Sums of squares for the gap of a qutrit chain with a matrix-product ground state

On an infinite chain with the states |0⟩, |1⟩, |2⟩, Ω has amplitudes ⋯A(s₁)A(s₂)⋯, where
A(0) = [[0,0], [0,2]]
A(1) = [[1,0], [2,1]]
A(2) = [[1,1], [2,1]]
In H = Σhᵢ, each h projects 2 adjacent sites on the kernel of their density matrix in Ω. Bound the bulk gap Δ.

All bounds are rounded outwards (lower ones down, upper ones up). The percentage width comes from the printed bounds, as does the percentage after “at least”, which is rounded down.

The entries of A(s₁)A(s₂) give the 2-site states that occur in Ω:
(1,1): |11⟩ + |12⟩ + 3|21⟩ + 3|22⟩
(1,2): |12⟩ + 2|20⟩ + |21⟩ + 2|22⟩
(2,1): 4|01⟩ + 4|02⟩ + 4|11⟩ + 4|12⟩ + 4|21⟩ + 4|22⟩
(2,2): 4|00⟩ + 2|01⟩ + 2|02⟩ + 2|10⟩ + |11⟩ + 3|12⟩ + 2|20⟩ + |21⟩ + 3|22⟩
They span 4 of 9 dimensions. Products of length 2 span all 2×2 matrices and 3 sites have exactly 4 zero-energy states. So on any longer stretch those differ only by their end indices, and Ω is the infinite chain's only one. The range of h is the orthogonal complement, spanned by these orthogonal vectors (squared norms in brackets):
φ₁ = |01⟩ − |02⟩ (2)
φ₂ = |11⟩ − |12⟩ − |21⟩ + |22⟩ (4)
φ₃ = |00⟩ − 2|10⟩ (5)
φ₄ = 2|01⟩ + 2|02⟩ − 3|11⟩ − 3|12⟩ + |21⟩ + |22⟩ (28)
φ₅ = 2|00⟩ + |10⟩ + 5|11⟩ − 5|12⟩ + 5|20⟩ + 5|21⟩ − 5|22⟩ (130)

The transfer map E(X) = ΣA(s)XA(s)ᵀ is [[2,1,1,1], [4,2,2,1], [4,2,2,1], [8,4,4,6]] on X₁₁,X₁₂,X₂₁,X₂₂. From x²(x − 2)(x − 10) = 0 its top eigenvalue is λ = 10, with left eigenvector L = [[2,1], [1,1]] and right R = [[2,3], [3,10]]. The next in modulus is 2, so the correlation length is 0.621.

Upper bound. Superpose, with phases zˣ = e^(ikx), the states in which site x has B in place of A, where B(0) = 4e₂₂, B(1) = −e₁₂, B(2) = −3e₂₂ in matrix units eᵢⱼ. A term of H feels only the copies with B under it, and each φ contributes:
φ | N = ⟨φ|BA + zAB⟩ | tr(N†LNR)/‖φ‖²
φ₁ | 6ze₂₂ | 180
φ₂ | −3ze₁₂ | 45
φ₃ | 4e₁₂ + 8e₂₂ | 320
φ₄ | 12e₁₁ + (6−z)e₁₂ + 20e₂₁ + (10−2z)e₂₂ | 2215/7 − (432/7) cos k
φ₅ | (−2+25z)e₁₂ + (−14+50z)e₂₂ | 6510/13 − (2500/13) cos k
The sum 123960/91 − (23116/91) cos k, over λ²tr(LR) = 2000, is the energy per site: 0.5541 at k = 0. Less their component −29/200 along Ω, copies 0,1,2,3 sites apart overlap by 1.33, 0.0990, 279/8000, 0.00698, and the Fourier sum of all overlaps is the squared norm per site, 1.614. So Δ ≤ 0.344. The single mode Σₓe^(ikx)(Oₓ − ⟨O⟩)Ω with O = |0⟩⟨0| and k = 0 gives 0.422. Optimizing B on 1, 2, 3, 4, 5 sites (8, 24, 72, 216, 648 parameters, 2 s) gives Δ ≤ 0.3393, 0.3364, 0.3361, 0.3360, 0.3360 at k = 0.

Lower bounds. Let εₘ be the least nonzero level of m consecutive terms with open ends. Terms more than 1 apart commute, so their products are ≥ 0, and ‖h‖ ≤ 1. Squaring the block and adding its translates, as Knabe did, then gives Δ ≥ (mεₘ − 1)/(m − 1), which no length below makes positive. Gosset and Mozgunov's weights j(m + 1 − j) on the terms give (25/21)(ε₄ − 1/5) at m = 4. More flexibly, a semidefinite program makes Σᵢⱼhᵢhⱼ/(m − |i − j|) − γΣhᵢ/m + Y⊗1 − 1⊗Y ≥ 0 on the block, where Y acts on the excited states of m − 1 terms, within each class of strings that they connect. Over all translates Y cancels and only distant products are missing, so H² ≥ γH and Δ ≥ γ.
m | largest matrix | εₘ ≥ | Gosset–Mozgunov | unknowns in Y | γ | seconds
2 | 27 | 0.2440 | none | 15 | 0.276 | 0.02
3 | 81 | 0.2440 | none | 276 | 0.3270 | 0.2
4 | 243 | 0.2440 | 0.0523 | 3003 | 0.3348 | 11

What mattered at m = 3. Each version of that inequality is limited by a worst block state (uncertified), whose products at distance 0, 1, … add up to about the best γ, in units of its energy. With Y = 0 it has 44, 50, 6% of its energy on successive terms, whereas Y forces equal shares.
version | products by distance | γ
Y = 0 | 1.000, −1.134, ≈0 | none
no products beyond distance 1 | 1.000, −0.704 | 0.295
full | 1.000, −0.684, 0.011 | 0.3270

So 0.3348 ≤ Δ ≤ 0.3360, a width of 0.36% of the upper bound. The level ε₄ ≤ 0.2441, with 42, 49, 8, 1% of its energy on successive terms, lies at least 27% below Δ: the ends put it inside the bulk gap. A ring of 9 sites has gap 0.336 (uncertified).